Weighted clusters for the spin-1/2 Heisenberg model in a field on a bond-depleted square lattice, J = (1, 1, 1, 1), h = 1.5

Spins 1/2 sit on an infinite square lattice with 1/4 of its bonds removed. Its 2D cell has four sites (A1, A2, B1, B2), and A1(1,0) is A1 shifted by (1,0) cells. Each cell's six bonds form four symmetry classes:
class 1, J₁ = 1: A1–A1(1,0), A2–A2(1,0) (making chains)
class 2, J₂ = 1: A1–B2, A2–B1 (making dimers)
class 3, J₃ = 1: A1–A2 (making dimers)
class 4, J₄ = 1: B1–B2(0,1) (making dimers)
H = Σ J Sᵢ·Sⱼ − h Σ Sᶻᵢ counts each bond once, with h = 1.5 and ħ = 1. Bound the ground-state energy per site, e.

Bounds are rounded outwards (lower ones down, upper ones up), and the levels in the term-by-term sum down. Unless stated otherwise, gaps and percentages come from the printed numbers.

Let c₁, c₂, c₃, c₄ be the means of ⟨S·S⟩ over each class and m(A), m(B) those of ⟨Sᶻ⟩ over each letter's sites. Then e = 0.5 c₁ + 0.5 c₂ + 0.25 c₃ + 0.25 c₄ − 0.75 m(A) − 0.75 m(B). Let each bond take the field 0.375 |J| from an A site and 0.75 |J| from a B site. One bond splits by its total Sᶻ, with levels −0.75, 0.25, −0.125, 0.625 in classes 1 and 3; −0.25 ± √(0.5² + 0.1875²), −0.3125, 0.8125 in class 2; −0.75, 0.25, −0.5, 1 in class 4. Term by term, e ≥ −0.75 − (1/2) × 0.7841 > −1.1421.

Any state bounds e from above. These repeat a unit along the given cell vectors, perhaps with commuting or disjoint gates on top, so that interval arithmetic can evaluate them on the infinite lattice.
optimized unit | repeated by | e ≤
eight unentangled spins | (2,0) (0,1) | −0.5910
eight spins with 12 commuting gates exp(−iθSᶻSᶻ), one a bond, in local axes | (2,0) (0,1) | −0.6622
one 16-site cluster | (4,0) (0,1) | −0.6565
one 16-site cluster joined by four 4-site gates | (4,0) (2,−1) | −0.6770

For Anderson's cluster bound, spread one cell's total couplings, 2 for c₁, 2 for c₂, 1 for c₃, 1 for c₄, −3 for m(A) and −3 for m(B), over the matching terms in a cluster, to make an operator W. Averaged over its symmetry copies, ⟨W⟩ = 4e in the ground state, so e ≥ λ/4 for its lowest eigenvalue λ. The weights can be tuned, and other terms added with weights that cancel over equivalent places, since neither changes that average. These are five of 38 clusters tried with tuned weights, each the best trade-off of bound and simplicity in its size range, except IV, picked as a weaker contrast:
I, A1 with its four neighbours and three further sites: A1, A2, B2, B1(0,−1), A1(1,0), A1(−1,0), B2(1,0), B2(−1,0)
II, a class-1 bond with its six neighbours and two further sites: A1, A1(1,0), A2, A2(1,0), B2, B2(1,0), A1(−1,0), A1(2,0), B1(0,−1), B1(1,−1)
III, a class-1 bond with its six neighbours and four further sites: A1, A1(1,0), A2, A2(1,0), B2, B2(1,0), A1(−1,0), A1(2,0), B1(0,−1), B1(1,−1), B1, B1(1,0)
IV, a class-4 bond with its two neighbours and eight further sites: B1, B2(0,1), A2, A1(0,1), A1, A2(0,1), B2, B1(0,1), A2(1,0), A2(−1,0), A1(1,1), A1(−1,1)
V, a class-1 bond with its six neighbours and six further sites: A1, A1(1,0), A2, A2(1,0), B2, B2(1,0), A1(−1,0), A1(2,0), A2(−1,0), A2(2,0), B1(0,−1), B1(1,−1), B1, B1(1,0)

The table has certified lower bounds on e, with the number of free weights in brackets. The gap is from a row's best bound to the best trial state's energy, relative to that energy's magnitude, 0.6770.
cluster | sites | bonds by class | equal weights | tuned weights | added pair terms | added three-site terms | gap | seconds
I | 8 | 2+3+1+1 | −0.8249 | −0.7228 (5) | −0.7157 (9) | −0.7146 (17) | 5.6% | 0.6
II | 10 | 4+2+2+2 | −0.8676 | −0.7140 (5) | −0.7065 (17) | −0.7052 (57) | 4.2% | 3
III | 12 | 4+4+2+2 | −0.7880 | −0.7081 (7) | −0.7004 (31) | −0.6976 (144) | 3.0% | 31
IV | 12 | 4+4+2+1 | −0.8534 | −0.7182 (4) | −0.7113 (10) | −0.7107 (22) | 5.0% | 5
V | 14 | 6+4+4+2 | −0.7803 | −0.7020 (10) | −0.6956 (56) | not run | 2.7% | 23
On V, tuned weights close 76% of the gap from −0.7803 and added pair terms 6.2%. The 10 sites of II beat the 12 of IV by 0.0055.

Number the sites of V from 1 to 14. Each row's terms share its weight evenly.
for | terms | equal weight | mean in a ground state of that W | tuned weight
c₁ | 1–2 | 1/3 | −0.187 | 0.69
c₁ | 1–7, 2–8 | 2/3 | −0.188 | 0.6
c₁ | 3–4 | 1/3 | −0.210 | 0.38
c₁ | 3–9, 4–10 | 2/3 | −0.443 | 0.33
c₂ | 1–5, 2–6 | 1 | −0.537 | 1.41
c₂ | 3–13, 4–14 | 1 | −0.367 | 0.59
c₃ | 1–3, 2–4 | 0.5 | −0.195 | 0.97
c₃ | 7–9, 8–10 | 0.5 | −0.029 | 0.03
c₄ | 5–11, 6–12 | 1 | −0.217 | 1
m(A) | 1, 2 | −0.75 | 0.068 | −1.8
m(A) | 3, 4 | −0.75 | −0.075 | −0.98
m(A) | 7, 8 | −0.75 | 0.382 | −0.14
m(A) | 9, 10 | −0.75 | 0.287 | −0.08
m(B) | 5, 6 | −1 | 0.075 | −1.88
m(B) | 11, 12 | −1 | 0.396 | −0.78
m(B) | 13, 14 | −1 | 0.367 | −0.34
Equal weights let m(A) be −0.075 on site 3 but 0.382 on the equivalent site 7. Tuning gives these two terms the weights −0.49 and −0.070, and both means become 0.112 in a mixture of the tuned W's lowest states. For total Sᶻ = 1, 2, 3, 4, 5, W's lowest levels are −2.7722, −2.8073, −2.8079, −2.7665, −2.6647, and no other sector goes below the least of them. With these rounded weights, interval Cholesky factorization proves W ≥ −2.8079, so e ≥ −0.7020.

That optimum still tells apart operators that the lattice makes equivalent. Added terms equalize the sets (a), (b) and (c) in turn, each the best of up to four tried, using eight of the 46 further free weights.
set | added terms | mean just before its turn | weight
(a) | SˣSˣ + SʸSʸ on 1–6, 2–5 | 0.145 | −0.31
(a) | SˣSˣ + SʸSʸ on 3–14, 4–13 | 0.164 | −0.05
(a) | SˣSˣ + SʸSʸ on 5–7, 6–8 | 0.190 | 0.19
(a) | SˣSˣ + SʸSʸ on 9–13, 10–14 | 0.216 | 0.17
(b) | SˣSˣ + SʸSʸ on 1–14, 2–13 | −0.144 | 0.06
(b) | SˣSˣ + SʸSʸ on 3–6, 4–5 | −0.141 | 0.16
(b) | SˣSˣ + SʸSʸ on 5–9, 6–10 | −0.152 | −0.07
(b) | SˣSˣ + SʸSʸ on 7–13, 8–14 | −0.175 | −0.15
(c) | SˣSˣ + SʸSʸ on 5–6 | −0.125 | 0.16
(c) | SˣSˣ + SʸSʸ on 11–12 | −0.148 | −0.13
(c) | SˣSˣ + SʸSʸ on 13–14 | −0.132 | −0.03
The 16 earlier weights are now 0.59, 0.6, 0.4, 0.41, 1.38, 0.62, 1, 0, 1, −1.71, −1.07, −0.13, −0.09, −2.02, −0.71, −0.27. With this rounding, W ≥ −2.7901, so e ≥ −0.6976, a gain of 0.0044. With unrounded weights, the three steps bring 75%, 15% and 10% of the gain. The table's −0.6956 comes from a separate certificate, with all 56 free weights tuned to seven decimals.

The best lower bound is the table's entry for V with added pair terms, whose certificate isn't printed. So −0.6956 ≤ e ≤ −0.6770, which is 0.0860 to 0.1046 below the unentangled state's −0.5910. Diagonalizing 16 sites with periods (4,0) (0,1) gives an uncertified −0.6895.
uncertified mean | optimum of cluster V | best trial state | difference × coefficient in e
c₁ | −0.3113 | −0.2914 | 0.0100
c₂ | −0.2407 | −0.2222 | 0.0093
c₃ | −0.3011 | −0.3043 | −0.0008
c₄ | −0.0879 | −0.0751 | 0.0032
m(A) | 0.1091 | 0.1121 | −0.0023
m(B) | 0.3207 | 0.3218 | −0.0008
The last column adds up to 0.0186, which is cluster V's gap.

Retuning cluster III, without added terms, at other values of h gives these bounds, beside some of its uncertified means:
h | e ≥ | m(A) | m(B)
0 | −0.5888 | 0.00 | 0.00
0.5 | −0.5958 | 0.03 | 0.04
1 | −0.6310 | 0.07 | 0.13
2 | −0.8348 | 0.15 | 0.43
2.5 | −0.9952 | 0.20 | 0.46
3.5 | −1.3849 | 0.34 | 0.49
Used as a trial state at another h, the original ground state has energy e + (−0.5 m(A) − 0.5 m(B))(h − 1.5), which can't be below that row's bound. Since e ≤ −0.6770, h = 2 gives 0.5 m(A) + 0.5 m(B) ≤ (−0.8348 + 0.6770)/(−0.5) ≤ 0.316 and h = 1 gives 0.5 m(A) + 0.5 m(B) ≥ (−0.6310 + 0.6770)/0.5 ≥ 0.092.